Delsarte–Yudin and Cohn–Woo three-point bounds for 39 particles on the sphere S¹³ with the Riesz repulsion 1/r²

N = 39 classical particles lie on the unit sphere in ℝ¹⁴, and r is the chord between two. The energy E sums 1/r² over all 741 pairs, and E₀ is its minimum.

Bounds are rounded outwards (lower ones down, upper ones up) after allowing for numerical error, which can move even a round value. The percentages that pairs and triples leave or close come from the printed bounds, and shares of the slack are rounded so that they add up.

With t = x·y = 1 − r²/2, a pair has f(t) = 1/(2 − 2t). The zonal polynomials of S¹³ are P₁ = t, P₂ = (14t² − 1)/13, P₃ = (16t³ − 3t)/13, P₄ = (96t⁴ − 32t² + 1)/65, … By the addition theorem, each structure factor S_k = 1 + (2/39) Σ_pairs P_k(t) is a sum of squares. For h = Σ c_k P_k,
E = 760.5 c₀ − 19.5 h(1) + Σ_pairs (f − h) + 19.5 Σ_(k≥1) c_k S_k,
so E₀ ≥ 760.5 c₀ − 19.5 h(1) if h ≤ f and c₁, c₂, … ≥ 0.

Where should h touch f? The uniform moments are ⟨t^j⟩ = 0, 1/14, 0, 3/224, … If S₁ to S_m vanished, a particle's 38 partners would have Σ t^j = 39⟨t^j⟩ − 1 = −1, 25/14, −1, −107/224, … up to j = m. Rule m, the Gauss or Radau quadrature for these sums, puts w partners at each root t of a polynomial. As f's derivatives are nonnegative, its Hermite interpolant there is an h ≤ f. Each has c_k ≥ 0, and proves E₀ ≥ 19.5 Σ w f. The last column is the rule's own 1 + Σ w P_(m+1)(t), which no real configuration can make negative. All entries are calculated from the unrounded t and w.
m | polynomial | t (w) | f(t) | lower bound | S_(m+1)
1 | 38t + 1 | −1/38 (38) | 0.4872 | 360.9 | −1.9
2 | (t + 1)(518t − 11) | −1 (1.77), 0.021 (36.23) | 0.2500, 0.5108 | 369.53 | −0.95
3 | 336t² + 182t − 11 | −0.597 (4.74), 0.055 (33.26) | 0.3132, 0.5290 | 372.07 | 1.6
At m = 4, the rule has a root outside (−1, 1). Rule 3 has S₅ = 1.2, S₆ = 0.80, S₇ = 0.99, S₈ = 1.0, S₉ = 1.0, and nothing negative up to k = 16, so by duality those degrees add nothing.

For an explicit h of degree 3, round the nodes to −0.6, −0.6, 0.1, 0.1 (doubled where h is tangent). Calculated unrounded and shown to 5 decimals, f's divided differences are
order 0: 0.3125, 0.3125, 0.55556, 0.55556
order 1: 0.19531, 0.34722, 0.61728
order 2: 0.21701, 0.3858
order 3: 0.24113
h = 0.3125 + 0.19531(t + 0.6) + 0.21701(t + 0.6)² + 0.24113(t + 0.6)²(t − 0.1)
= 0.49913 + 0.5136t + 0.48225t² + 0.24113t³
= 0.53358 + 0.55881 P₁ + 0.44781 P₂ + 0.19592 P₃.
Here f − h = (t + 0.6)²(t − 0.1)² f⁽⁴⁾(ξ)/24 ≥ 0, h(1) = 1.7361 and E₀ ≥ 371.9.

Could real particles follow rule 3? Call its shells A, B. The polynomials ℓ_a = Σ ℓ_ak P_k that are 1 on shell a and 0 on the others are 0.0842 − 1.5351 P₁, 0.9158 + 1.5351 P₁. Sums of their products would be uniform averages, so a pair in shell c, at t, would carry 39 Σ ℓ_ak ℓ_bk P_k(t)/n_k − ℓ_a(1)δ_bc − ℓ_b(1)δ_ac triangles with the other sides a and b, where n_k = 1, 14 counts harmonics. The table uses the unrounded t and ℓ.
ab on c | Gram determinant | count
AA on A | −0.492 | −0.738
AB on A | 0.324 | 4.474
BB on A | 0.635 | 28.79
AA on B | 0.324 | 0.637
AB on B | 0.635 | 4.099
BB on B | 0.991 | 28.164
The count is negative for AA on A. About one particle, each of its B partners would see others at azimuthal cosines −0.601 (×4.099), 0.052 (×28.164), so (from the unrounded values) their structure factors on S¹² would start 0, 0, 0.14, 1.56, 1.19, 0.79.

For three distinct particles x, y, z let u = x·y, v = x·z, p = y·z − uv and q = (1 − u²)(1 − v²). The zonal polynomials of the azimuths about x become Q₀ = 1, Q₁ = p, Q₂ = (13p² − q)/12, Q₃ = (5p³ − pq)/4, Q₄ = (85p⁴ − 30p²q + q²)/56, Q₅ = (323p⁵ − 170p³q + 15pq²)/168, … Averaged over triples, M_k[i, j] = 37⟨u^i v^j Q_k⟩ + ⟨u^(i+j) (1 − u²)^k⟩ is positive semidefinite, by the same addition theorem, and the Gram determinant requires q ≥ p². A semidefinite program adds this up to total degree D, and interval arithmetic verifies its bound.
D | moments | nearest shells t (w) with w > 0.06, uncertified | lower bound | seconds
6 | 22 | −1 (0.1), −0.57 (4.5), 0.02 (16.2), 0.09 (17.1) | 372.216 | 0.1
8 | 40 | −0.7 (2.6), −0.26 (4.5), 0.06 (30.7), 0.46 (0.2) | 372.722 | 0.2
10 | 66 | −1 (0.2), −0.69 (2.4), −0.33 (1.6), −0.02 (22.1), 0.15 (11.7) | 372.883 | 0.5
12 | 101 | …, −0.89 (0.2), −0.64 (3), −0.25 (0.7), −0.002 (26.6), 0.19 (7.4) | 372.950 | 1.7
14 | 146 | −1 (0.1), −0.64 (3.4), 0 (28.3), 0.21 (6.2) | 372.956 | 5.3
16 | 203 | −1 (0.1), −0.64 (3.4), 0 (28.3), 0.21 (6.2) | no gain | 8.7

The best of 1000 numerical descents has, numerically, 5 kinds of site (32 + 2 + 2 + 2 + 1), with t from −1 to 0.333. Its verified energy gives 372.956 ≤ E₀ ≤ 373.215. Random positions average 404.18, so the correlation energy (the amount that the upper bound saves) is 30.97. Pairs alone leave 3.7% of the correlation energy. Triples close 12.8% of that at D = 6, 56.9% at D = 8, 71.0% at D = 10, 76.9% at D = 12, 77.4% at D = 14 and 77.4% at D = 16, leaving 0.84%.

At D = 8 the gain over pairs (uncertified) falls to 45% without M₀, 21% without M₁ and 60% without M₂. It stays above 95% without any one of q ≥ p², M₃ and M₄. At D = 14, S₁ to S₅ are 0, 0.0045, 0.041, 1.8, 0.90 in the relaxed optimum (where 0 means under 10⁻⁴) and 9.6×10⁻¹⁰, 0.0037, 0.00013, 2.0, 0.64 in the trial. On the trial, the certificate's slack comes from penalized triangles (62%), M₂ (19%), pairs off the contacts (11%), M₀ (7%) and smaller terms (1%). No pair's slack can exceed the gap, so interval bounds on it show that a ground state has every r ≥ 0.44.